8 repelling beads joined by 7 springs into a star with arms of 1, 1, 1, 2 and 2 springs

Classical beads a to h move in a plane. Each of the springs ab, bc, cd, ce, cf, cg, gh has the energy r²/2, and each of the 28 pairs of beads adds 1/r, r being their distance. Springs can cross. Enclose the lowest energy E₀.

Bounds are rounded outwards (lower ones down, upper ones up), the best c down, and energies in other dimensions up. Unless stated otherwise, gaps come from the printed bounds.

For any w > 0, 1/r ≥ m(w) − wr²/2 with m = (3/2)w^(1/3), and equality at w = 1/r³. Giving each pair a weight w leaves Σ m(w) plus a quadratic form in the positions, with the matrix Ω = L − L(w), where L is the springs' graph Laplacian and L(w) that of the weights. So Ω ⪰ 0 proves E₀ ≥ Σ m(w).

Equal weights. The degrees are 1, 2, 5, 1, 1, 1, 2, 1, and det(λ − L) = λ(λ − 1)²(λ² − 3λ + 1)(λ³ − 9λ² + 19λ − 8). Its lowest nonzero root, 0.38197, must cover the eigenvalue 8w of L(w), so w = 0.04774 (rounded down) and E₀ ≥ 15.23.

Paths. There are 7, 12, 8, 1 pairs at graph distances D = 1, 2, 3, 4. Try w = c/D³. By Cauchy–Schwarz a pair's r² is at most D times the sum of r² along a shortest path, so it loads each spring there by c/D², shared equally among such paths. The loads, divided by c, are
bc cg: 1 + 5/4 + 5/9 + 1/16 = 2.8681
cd ce cf: 1 + 4/4 + 2/9 = 2.2222
ab gh: 1 + 1/4 + 4/9 + 1/16 = 1.7569
Loads up to 1 keep Ω ⪰ 0, so c ≈ 0.3487. The unrounded c gives m ≈ 1.0558, 0.5279, 0.3519, 0.2639 and E₀ ≥ 16.80. Testing Ω directly allows c = 0.4598, for 18.42.

Free weights. E is convex in the Gram matrix of the beads, so its minimum in 7 dimensions is easy to find, and its unrounded distances give the best w, here rounded down.
pairs | D | r | w | m | r in 2D
ab gh | 1 | 1.192 | 0.59 | 1.2581 | 1.20
bc cg | 1 | 1.555 | 0.266 | 0.9647 | 1.62
cd ce cf | 1 | 1.330 | 0.425 | 1.1278 | 1.27–1.33
ac ch | 2 | 2.747 | 0.0482 | 0.5459 | 2.82
bd be bf dg eg fg | 2 | 2.276 | 0.0848 | 0.6590 | 1.76–2.77
bg | 2 | 2.652 | 0.0536 | 0.5656 | 3.12
de df ef | 2 | 2.045 | 0.116 | 0.7315 | 1.47–2.49
ad ae af dh eh fh | 3 | 3.322 | 0.0272 | 0.4511 | 2.73–3.93
ag bh | 3 | 3.731 | 0.0192 | 0.4017 | 4.29
ah | 4 | 4.714 | 0.00954 | 0.3181 | 5.43
Ω has the diagonal 0.251, 0.817, 3.097, 0.119, 0.119, 0.119, 0.817, 0.251, and exact elimination finds only the positive pivots 0.251, 0.148, 0.191, 0.003, 0.003, 0.003, 0.003. So E₀ ≥ 19.46. Weights of 14 digits (<0.01 s) give 19.47, and with the best of 150 descents in 2D,
19.47 ≤ E₀ ≤ 19.96.

Relative to the upper bound, the gap is 24% with equal weights, 16% with paths, 7.7% with the best c and 2.5% with free weights. The relaxed optimum spans 4 dimensions (numerically), with Σx² = 14.6, 5.57, 2.09, 2.09 along its principal axes. The trial has Σx² = 20.7, 5.38. Of the gap, from unrounded values, 0.2% is the quadratic form Ω, and the tangents lose 99.8%, led by the rows of bd (44.6%), de (27.5%) and ad (18.4%). The best energies found in 1D (22.98) and in 3D (19.60) obey the same bound.